Gap of a frustration-free condensate with 5 modes

N bosons with annihilators a, b, c, d, e have the Hamiltonian H/N, where H = B₁†B₁ + B₂†B₂ + B₃†B₃ + B₄†B₄ + B₅†B₅ + B₆†B₆ + B₇†B₇ + B₈†B₈ and
B₁ = ab − b²
B₂ = ac − bc
B₃ = ad − 2ae
B₄ = 2ae − bd
B₅ = ae − c²
B₆ = be − c²
B₇ = d² − 2de
B₈ = de − 2e²
Bound the least nonzero level Δ as N → ∞.

All bounds are rounded outwards (lower ones down, upper ones up). The percentage width comes from the printed bounds.

H is a sum of positive terms hᵢⱼ, one for each pair of particles. On monomials in the creation operators it acts by differentiation, and is an integer matrix. It conserves n(c) + 2n(d) + 2n(e). Two particles: H = [[1,−2], [−1,2]] on ab,b²; H = [[1,−1], [−1,1]] on ac,bc; H = [[1,−2,0,0,0], [−2,9,−2,0,−2], [0,−2,1,0,0], [0,0,0,1,−2], [0,−1,0,−1,4]] on ad,ae,bd,be,c²; H = [[2,−2,0], [−4,5,−4], [0,−2,8]] on d²,de,e²; and H = 0 on any other pair. So a pair term has norm at most 10.204.

Upper bounds. A condensate φ on which every B vanishes has zero energy. Move one boson to an eigenvector of the weighted sum of ∇B∇Bᵀ/|φ|². That state is an eigenstate of H/N up to an error of order 1/√N, so each nonzero eigenvalue x is at least Δ. A search for condensates with low x gave these examples. By amplitudes a:b:c:d:e,
1:0:0:0:0 has [[0,0,0,0,0], [0,1,0,0,0], [0,0,1,0,0], [0,0,0,1,−2], [0,0,0,−2,9]], x(x − 1)²(x² − 10x + 5) = 0, so Δ ≤ 5 − 2√5 ≤ 0.5279.
1:1:0:0:0 has [[1,−1,0,0,0], [−1,1,0,0,0], [0,0,0,0,0], [0,0,0,2,−4], [0,0,0,−4,10]]/2, x²(x − 1)(x² − 6x + 1) = 0, so Δ ≤ 3 − 2√2 ≤ 0.1716.
0:0:0:2:1 has [[5,−4,0,0,0], [−4,5,0,0,0], [0,0,0,0,0], [0,0,0,5,−10], [0,0,0,−10,20]]/5, x²(5x − 1)(5x − 9)(x − 5) = 0, so Δ ≤ 1/5.
36:36:6:2:1 has [[1337,−1336,−12,−72,180], [−1336,1337,−12,72,−108], [−12,−12,288,0,−864], [−72,72,0,2597,−5194], [180,−108,−864,−5194,12980]]/2633, so Δ ≤ 0.2624.
1:1:1:2:1 has [[7,−6,−2,−2,5], [−6,7,−2,2,−3], [−2,−2,8,0,−4], [−2,2,0,7,−14], [5,−3,−4,−14,30]]/8, x²(512x³ − 3776x² + 7096x − 3901) = 0, so Δ ≤ 1.076.
1:1:2:8:4 has [[85,−69,−16,−8,20], [−69,85,−16,8,−12], [−16,−16,32,0,−8], [−8,8,0,82,−164], [20,−12,−8,−164,330]]/86, x²(79507x³ − 567643x² + 967973x − 378125) = 0, so Δ ≤ 0.5603.

Lower bounds. H² sums products of pair terms that coincide (≥ 0), share one particle (T) or are disjoint (R ≥ 0). If T + tR ≥ κH for n particles and some fixed t, averaging over the n-subsets of N particles gives T + tR(n − 3)/(N − 3) ≥ κH(N − 2)/(n − 2). For large N the left side is at most H², so Δ ≥ κ/(n − 2). For n = 3, κ is the least generalized eigenvalue away from the zero mode. On the worst classes of connected states on which H acts:
a²b,ab²,b³: H = [[2,−2,0], [−2,4,−6], [0,−2,6]], T = [[2,−6,12], [−6,20,−42], [4,−14,30]], κ² − 6κ + 1 = 0, κ = 3 − 2√2
a²d,a²e,abd,abe,ac²,b²d,b²e,bc²: H = [[2,−4,0,0,0,0,0,0], [−4,18,−2,0,−2,0,0,0], [0,−4,3,−2,0,−2,0,0], [0,0,−2,11,−2,−4,−2,−2], [0,−2,0,−1,6,0,0,−2], [0,0,−1,−2,0,4,0,0], [0,0,0,−1,0,0,4,−2], [0,0,0,−1,−2,0,−2,6]], T = [[10,−40,4,0,4,0,0,0], [−40,170,−22,4,−22,4,0,4], [8,−44,10,−4,8,−8,4,0], [0,8,−4,42,−20,−16,−24,0], [4,−22,4,−10,22,4,6,−18], [0,4,−4,−8,4,10,4,0], [0,0,2,−12,6,4,10,−8], [0,4,0,0,−18,0,−8,22]], 196κ⁷ − 4201κ⁶ + 30244κ⁵ − 80402κ⁴ + 15000κ³ + 221583κ² − 223096κ + 31396 = 0, κ = −1.585
acd,ace,bcd,bce,c³: H = [[2,−2,−1,0,0], [−2,10,−2,−1,−6], [−1,−2,2,0,0], [0,−1,0,2,−6], [0,−1,0,−1,12]], T = [[2,−2,−2,2,0], [−2,22,−2,−6,−48], [−2,−2,2,2,0], [2,−6,2,6,−48], [0,−8,0,−8,96]], (3κ − 4)(κ − 8)(3κ² − 4κ − 16) = 0, κ = (2 − 2√13)/3
ad²,ade,ae²,bd²,bde,be²,c²d,c²e: H = [[4,−4,0,0,0,0,0,0], [−8,15,−8,−4,0,0,−2,0], [0,−4,26,0,−2,0,0,−2], [0,−2,0,4,−2,0,0,0], [0,0,−4,−4,7,−4,−2,0], [0,0,0,0,−2,10,0,−2], [0,−1,0,0,−1,0,4,0], [0,0,−2,0,0,−2,0,4]], T = [[26,−42,24,8,0,0,4,0], [−84,162,−236,−36,20,0,−12,12], [24,−118,466,24,−46,8,12,−34], [8,−18,24,10,−8,0,4,0], [0,20,−92,−16,26,−16,−12,12], [0,0,8,0,−8,34,4,−18], [4,−6,12,4,−6,4,0,0], [0,6,−34,0,6,−18,0,4]], 180κ⁷ − 5504κ⁶ + 43573κ⁵ − 67071κ⁴ − 265857κ³ + 470427κ² + 443504κ − 231732 = 0, κ = −2.021
cd²,cde,ce²: H = [[2,−2,0], [−4,5,−4], [0,−2,8]], T = [[0,0,0], [0,0,0], [0,0,0]], κ² = 0, κ = 0
That proves nothing.
For n = 4, t = 1, κ is the least generalized eigenvalue away from the zero mode. On the worst classes of connected states on which H acts:
a³b,a²b²,ab³,b⁴: H = [[3,−2,0,0], [−3,6,−6,0], [0,−4,9,−12], [0,0,−3,12]], T + R = [[6,−12,12,0], [−18,48,−72,72], [12,−48,114,−216], [0,12,−54,144]], (κ − 6)(κ² − 15κ + 6) = 0, κ = (15 − √201)/2
a³c,a²bc,ab²c,b³c: H = [[3,−1,0,0], [−3,5,−4,0], [0,−4,7,−9], [0,0,−3,9]], T + R = [[6,−6,4,0], [−18,32,−38,36], [12,−38,74,−120], [0,12,−40,84]], 6κ³ − 101κ² + 390κ − 248 = 0, κ = 0.7899
the 11 states connected to a³d: κ = −0.9380
the 8 states connected to a²cd: κ = −0.5905
the 14 states connected to a²d²: κ = −0.4927
the 8 states connected to acd²: κ = 1.111
the 11 states connected to ad³: κ = −0.8225
cd³,cd²e,cde²,ce³: H = [[6,−4,0,0], [−12,12,−8,0], [0,−8,18,−12], [0,0,−4,24]], T + R = [[48,−44,24,0], [−132,162,−160,72], [72,−160,282,−348], [0,24,−116,408]], (κ − 5)(2κ − 25)(κ − 20) = 0, κ = 5
That proves nothing.

Lower bounds on Δ as n grows. Knabe's version uses only the n-particle gap ε and the pair term's norm, and the other columns are κ/(n − 2):
n | largest matrix | gap ε of H ≥ | Knabe (ε − 10.204)/(n − 2) | t = 0 | t = 1 | t = 100 | seconds
3 | 8 | 1.232 | none | fails (≈ −2.0) | fails (≈ −2.0) | fails (≈ −2.0) | 0.03
4 | 14 | 1.582 | none | fails (≈ −0.93) | fails (≈ −0.47) | fails (≈ −0.41) | 0.04
5 | 20 | 1.964 | none | fails (≈ −0.37) | fails (≈ −0.18) | fails (≈ −0.16) | 0.05
7 | 40 | 2.831 | none | fails (≈ −0.092) | fails (≈ −0.0065) | 0.0189 | 0.1
10 | 91 | 4.309 | none | 0.0301 | 0.0773 | 0.106 | 0.5
15 | 240 | 5.687 | none | 0.0934 | 0.118 | 0.153 | 3

So 0.153 ≤ Δ ≤ 0.1716, a width of 11% of the upper bound. A worst state (uncertified) at n = 15, t = 100 has mean composition 1:1:8:72:18%, against 50:50:0:0:0% for the best condensate above.